The lowest energy per electron in the pair-hopping model on a chain with hexagons and five sites per cell

Spin-½ electrons move on an infinite one-dimensional lattice with sites A, B, C, D and E in each cell. Each cell's bonds, with the far end's cell offset in brackets, are of three types:
  α: A–B, B–C
  β: C–E, E–A(1)
  γ: D–E, E–D(1)
Coordination numbers are 2 for A, B, C and D, and 4 for E.

  H = Σ_bonds [−t T_ij − W P_ij] + Σ_sites U d_i,

with T_ij = Σ_σ (c†_iσ c_jσ + h.c.), n_i = n_i↑ + n_i↓, d_i = n_i↑ n_i↓ and P_ij = c†_i↑ c†_i↓ c_j↓ c_j↑ + h.c. Here t = 1, W = 1 and U = −2. What is the least x = x_c for which H + xN ≥ 0 at every electron number N? Then −x_c is the infimum of the energy per electron.

Bounds are rounded outwards (lower ones down, upper ones up), and Lanczos's values of Δ up. Percentages come from the printed bounds.

A lower bound on x_c. A pair of energy Δ shows that x_c ≥ −Δ/2. At wave number k the one-electron levels solve ε⁵ − (6 + 2 cos k)ε³ + (6 + 2 cos k)ε = 0. Apply c†_A↑ c†_A↓ + c†_B↑ c†_B↓ + c†_C↑ c†_C↓ + 2 c†_D↑ c†_D↓ + 3 c†_E↑ c†_E↓, summed over the cells R with phase exp(ikR) at k = 0, to the empty lattice. Lanczos's recursion from this state has the diagonal elements −4.5, 3/94, ≈−0.031119, ≈−0.0027750, ≈0.039502 and squared couplings 11.75, 16342/2209, ≈7.5681, ≈7.2497. Numbers marked ≈ are rounded from exact fractions, which the later steps use. Two vectors give Δ = −105/47 − √(45369/8836 + 11.75) ≤ −6.3431, and further ones −6.6235, −6.6851 and −6.6997.
A larger basis has every configuration, up to translation, that H reaches in a few steps from a pair within one site. With 157 of them, the lowest Δ is about −6.703 at k = 0, −6.649 at π/6, −6.495 at π/3, −6.259 at π/2, −5.975 at 2π/3, −5.697 at 5π/6 and −5.549 at π. At k = 0 the proved bounds are:
steps | configurations | x_c is at least
1 | 17 | 3.1765
2 | 37 | 3.3133
3 | 59 | 3.3445
4 | 83 | 3.3502
6 | 133 | 3.3513
9 | 207 | 3.3514
Going on to 283 configurations adds nothing at this precision.
One electron at k = 0 has energy at most −2.6131, so x_c ≥ 2.6131, which is no better.

An upper bound. Spread the terms of one cell of H + xN over equivalent places in a cluster operator h, or in several (I, II, …). The whole is then a positive sum of symmetric copies of these, so if the empty state is lowest in each, it is an exact ground state. The table has the least x for which this was proved, with each type of term's total shared equally and with the shares optimized. In equal sharing, each of several clusters counts once for every symmetric copy that it has per cell. The equivalent sites are A ~ C. Sites are named by position, so B1 is site B of cell 1.
row | sites | bonds | equal weights | optimized | excess over 3.3514 | seconds
(a) | A0 B0; C0 E0; D0 E0 | 1α; 1β; 1γ | 4.260 | 3.919 | 17% | <0.1
(b) | B0 C0 E0; C0 D0 E0 | 1α 1β; 1β 1γ | 4.555 | 3.762 | 12% | 0.1
(c) | B0 C0 E0; E0 D1 E1 | 1α 1β; 2γ | 3.928 | 3.700 | 10% | <0.1
(d) | B0 C0 D0 E0 | 1α 1β 1γ | 3.737 | 3.737 | 12% | <0.1
(e) | A0 B0 C0 D0 E0 | 2α 1β 1γ | 4.135 | 3.711 | 11% | 0.1
(f) | E0 A1 B1 C1 D1 E1 | 2α 2β 2γ | 3.545 | 3.545 | 5.8% | 0.2
(g) | C0 E0 A1 B1 C1 D1 E1 | 2α 3β 2γ | 3.563 | 3.500 | 4.4% | 1

Row (a), with sites numbered from 1 as listed, has bonds α 12 in I, β 12 in II and γ 12 in III. At x = 3.92, take
  h on I = −2 T_12 − 2 P_12 + 2.685 d_1 − 2 d_2 + 1.022 n_1 + 3.92 n_2.
  h on II = −2 T_12 − 2 P_12 − 6.685 d_1 + 1.525 d_2 + 6.818 n_1 + 0.588 n_2.
  h on III = −2 T_12 − 2 P_12 − 2 d_1 − 3.525 d_2 + 3.92 n_1 + 3.332 n_2.
With 1, 2, … electrons the lowest levels are all positive: about 0.001, 0.003, 5.56, 10.57 on I; 0.001, 0.003, 6.30, 9.65 on II; 1.60, 0.002, 5.85, 8.98 on III. So x_c ≤ 3.92. The table's 3.919 has a separate certificate, not shown, with less rounded coefficients.

Row (b) has bonds α 12, β 23 in I and β 13, γ 23 in II. At x = 3.77, take
  h on I = −2 T_12 − 1.493 T_23 − 2 P_12 − 2.236 P_23 − 3.627 d_2 − 2 d_1 + 1.154 d_3 + 7.247 n_2 + 3.77 n_1 + 0.365 n_3.
  h on II = −0.507 T_13 − 2 T_23 + 0.236 P_13 − 2 P_23 − 0.373 d_1 − 2 d_2 − 3.154 d_3 + 0.293 n_1 + 3.77 n_2 + 3.405 n_3.
The levels are all positive: about 0.004, 0.01, 2.74, 4.13, 12.96, 18.29 on I; 0.17, 0.01, 0.35, 0.35, 6.23, 9.41 on II. So x_c ≤ 3.77. The table's 3.762 has a separate certificate.

Row (c) has bonds α 12, β 23 in I and γ 12 23 in II. At x = 3.71, take
  h on I = −2 T_12 − 2 T_23 − 2 P_12 − 2 P_23 − 4 d_2 − 2 d_1 + 0.542 d_3 + 7.42 n_2 + 3.71 n_1 + 1.01 n_3.
  h on II = −2(T_12 + T_23)/2 − 2(P_12 + P_23)/2 − 2 d_2 − 2.542(d_1 + d_3)/2 + 3.71 n_2 + 2.7(n_1 + n_3)/2.
The levels are all positive: about 0.33, 0.02, 2.86, 4.33, 13.33, 18.82 on I; 0.69, 0.008, 1.23, 1.28, 5.75, 8.28 on II. So x_c ≤ 3.71. The table's 3.700 has a separate certificate.

Row (f) has bonds α 23 34, β 12 46, γ 15 56. At x = 3.55, take
  h = −2(T_23 + T_34)/2 − 2(T_12 + T_46)/2 − 2(T_15 + T_56)/2 − 2(P_23 + P_34)/2 − 2(P_12 + P_46)/2 − 2(P_15 + P_56)/2 − 4(d_2 + d_4)/2 − 2 d_3 − 2 d_5 − 2(d_1 + d_6)/2 + 7.1(n_2 + n_4)/2 + 3.55 n_3 + 3.55 n_5 + 3.55(n_1 + n_6)/2.
The levels are all positive: about 0.64, 0.007, 1.18, 1.08, 3.44, 4.08, 7.97, 10.00, 14.56, 17.16, 22.15, 25.50. So x_c ≤ 3.55. The table's 3.545 has a separate certificate.

Row (g) is best, and equal weights reach only 3.545. Result: 3.3514 ≤ x_c ≤ 3.5. So no larger complex can lie more than 0.1486 per electron below the best of the trial states. The upper bound comes from row (g), by a separate certificate that is not shown.